Weighted clusters for the transverse-field Ising ferromagnet on the Pt₃O₄ net, h = 1.5

Spins 1/2 with Pauli matrices X, Y, Z sit on the infinite Pt₃O₄ net (four- and three-coordinated sites). Its 3D cell has 14 sites (A1 to A6, B1 to B8), and B2(0,1,0) is B2 shifted by (0,1,0) cells. Each cell's 24 bonds are equivalent, with J = −1: A1–B1, A1–B2, A1–B3, A1–B4, A2–B2(0,1,0), A2–B3, A2–B6, A2–B8(0,1,0), A3–B1(0,−1,0), A3–B4, A3–B5, A3–B7, A4–B5, A4–B6, A4–B7(0,1,0), A4–B8, A5–B2, A5–B4(0,0,1), A5–B5(1,0,1), A5–B8(1,0,0), A6–B1, A6–B3(0,0,−1), A6–B6(1,0,−1), A6–B7(1,1,0).
H = Σ J ZᵢZⱼ − h Σ Xᵢ counts each bond once, with h = 1.5. Bound the ground-state energy per site, e.

Bounds are rounded outwards (lower ones down, upper ones up). Gaps and percentages come from the printed numbers.

Let z be the mean of ⟨ZZ⟩ over the bonds and x(A), x(B) those of ⟨X⟩ over each letter's sites. Then e = −(12/7)z − (9/14)x(A) − (6/7)x(B). A site's X term anticommutes with its half of its bonds, of norm 2 at an A site and 1.5 at a B site. Their squares add, so e ≥ −(3/7)√(1.5² + 2²) − (4/7)√(1.5² + 1.5²) ≥ −2.2837.

Any state bounds e from above. These repeat a unit along the given cell vectors, perhaps with commuting or disjoint gates on top, so that interval arithmetic can evaluate them on the infinite lattice.
optimized unit | repeated by | e ≤
14 unentangled spins | (1,0,0) (0,1,0) (0,0,1) | −2.0469
14 spins with 24 commuting gates exp(−iθSᶻSᶻ), one a bond, in local axes | (1,0,0) (0,1,0) (0,0,1) | −2.0530
one 16-site and one 12-site cluster | (1,0,0) (0,1,0) (0,0,2) | −2.0506
one 16-site and one 12-site cluster joined by five 4-site, one 3-site and one 2-site gate | (1,0,0) (0,1,0) (0,0,2) | −2.0529

For Anderson's cluster bound, spread one cell's total couplings, −24 for z, −9 for x(A) and −12 for x(B), over the matching terms in a cluster, to make an operator W. Averaged over its symmetry copies, ⟨W⟩ = 14e in the ground state, so e ≥ λ/14 for its lowest eigenvalue λ. The weights can be tuned, and other terms added with weights that cancel over equivalent places, since neither changes that average. These are six of 46 clusters tried with tuned weights, each the best trade-off of bound and simplicity in its size range, except III, picked as a weaker contrast:
I, B1 with its three neighbours and one further site: B1, A1, B2, A6, A3(0,1,0)
II, B1 with its three neighbours and three further sites: B1, A1, B2, A6, A3(0,1,0), B3, B4
III, an octagon: A1, B2, A2(0,−1,0), B8, A4, B5, A3, B4
IV, A1 with its four neighbours and four further sites: A1, B1, B2, B3, B4, A2, A5(0,0,−1), A3, A6(0,0,1)
V, A1 with its four neighbours and six further sites: A1, B1, B2, B3, B4, A2, A5(0,0,−1), A3, A6(0,0,1), A5, A2(0,−1,0)
VI, A1 with its four neighbours and eight further sites: A1, B1, B2, B3, B4, A2, A3, A5, A6, A2(0,−1,0), A3(0,1,0), A5(0,0,−1), A6(0,0,1)

The table has certified lower bounds on e, with the number of free weights in brackets. The gap is from a row's best bound to the best trial state's energy, relative to that energy's magnitude, 2.0530.
cluster | sites | bonds | equal weights | tuned weights | added pair terms | added three-site terms | gap | seconds
I | 5 | 4 | −2.1417 | −2.0806 (4) | −2.0805 (11) | −2.0805 (22) | 1.3% | 0.2
II | 7 | 6 | −2.1468 | −2.0639 (6) | −2.0614 (21) | −2.0614 (58) | 0.41% | 0.6
III | 8 | 8 | −2.0741 | none free | none free | none free | 1.0% | <0.1
IV | 9 | 8 | −2.1381 | −2.0587 (4) | −2.0562 (14) | −2.0561 (35) | 0.15% | 2
V | 11 | 10 | −2.1178 | −2.0569 (10) | −2.0546 (62) | not run | 0.078% | 17
VI | 13 | 12 | −2.0899 | −2.0561 (2) | −2.0542 (7) | not run | 0.058% | 10
On VI, tuned weights close 92% of the gap from −2.0899 and added pair terms 5.1%. The 7 sites of II beat the 8 of III by 0.0127.

Number the sites of IV from 1 to 9. Each row's terms share its weight evenly.
for | terms | equal weight | mean in a ground state of that W | tuned weight
z | 1–2, 1–3 | −6 | 0.675 | −6.6
z | 1–4, 1–5 | −6 | 0.863 | −10.3
z | 4–6, 4–9, 5–7, 5–8 | −12 | 0.759 | −7.1
x(A) | 1 | −1.8 | 0.251 | −6.5
x(A) | 6, 7, 8, 9 | −7.2 | 0.596 | −2.5
x(B) | 2, 3 | −6 | 0.729 | −3.2
x(B) | 4, 5 | −6 | 0.413 | −8.8
Equal weights let z be 0.675 on 1–2 but 0.863 on the equivalent 1–4. Tuning gives these two terms the weights −3.3 and −5.2, and both means become 0.782 in a mixture of the tuned W's lowest states. With these rounded weights, interval Cholesky factorization proves W ≥ −28.8215, so e ≥ −2.0587.

That optimum still tells apart operators that the lattice makes equivalent. Added terms equalize the set below, the best of up to four tried, using two of the ten further free weights.
added terms | mean beforehand | weight
Y₁Y₂, Y₁Y₃ | −0.066 | 1.1
Y₁Y₄, Y₁Y₅ | −0.078 | −2.2
Y₄Y₆, Y₅Y₇, Y₅Y₈, Y₄Y₉ | −0.063 | 1.1
The seven earlier weights are now −2.3, −17, −4.7, −7.4, −1.6, −1.1, −10.9. With this rounding, W ≥ −28.8059, so e ≥ −2.0576, a gain of 0.0011. The table's −2.0562 comes from a separate certificate, with all 14 free weights tuned to seven decimals.

The best lower bound is the table's entry for VI with added pair terms, whose certificate isn't printed. So −2.0542 ≤ e ≤ −2.0530. Quantum Monte Carlo on 896 sites at temperature 1/10 gives an uncertified −2.0530 ± 0.0004.

Retuning cluster V, without added terms, at other values of h gives these bounds, beside its uncertified means:
h | e ≥ | z | x(A) | x(B)
0 | −1.7143 | 1.00 | 0.00 | 0.00
0.5 | −1.7516 | 0.98 | 0.13 | 0.17
1 | −1.8644 | 0.91 | 0.26 | 0.33
2 | −2.3430 | 0.57 | 0.65 | 0.70
2.5 | −2.7300 | 0.35 | 0.83 | 0.86
3.5 | −3.6424 | 0.19 | 0.94 | 0.95
Used as a trial state at another h, the original ground state has energy e + (−(3/7)x(A) − (4/7)x(B))(h − 1.5), which can't be below that row's bound. Since e ≤ −2.0530, h = 2 gives (3/7)x(A) + (4/7)x(B) ≤ (−2.3430 + 2.0530)/(−0.5) ≤ 0.580 and h = 1 gives (3/7)x(A) + (4/7)x(B) ≥ (−1.8644 + 2.0530)/0.5 ≥ 0.377.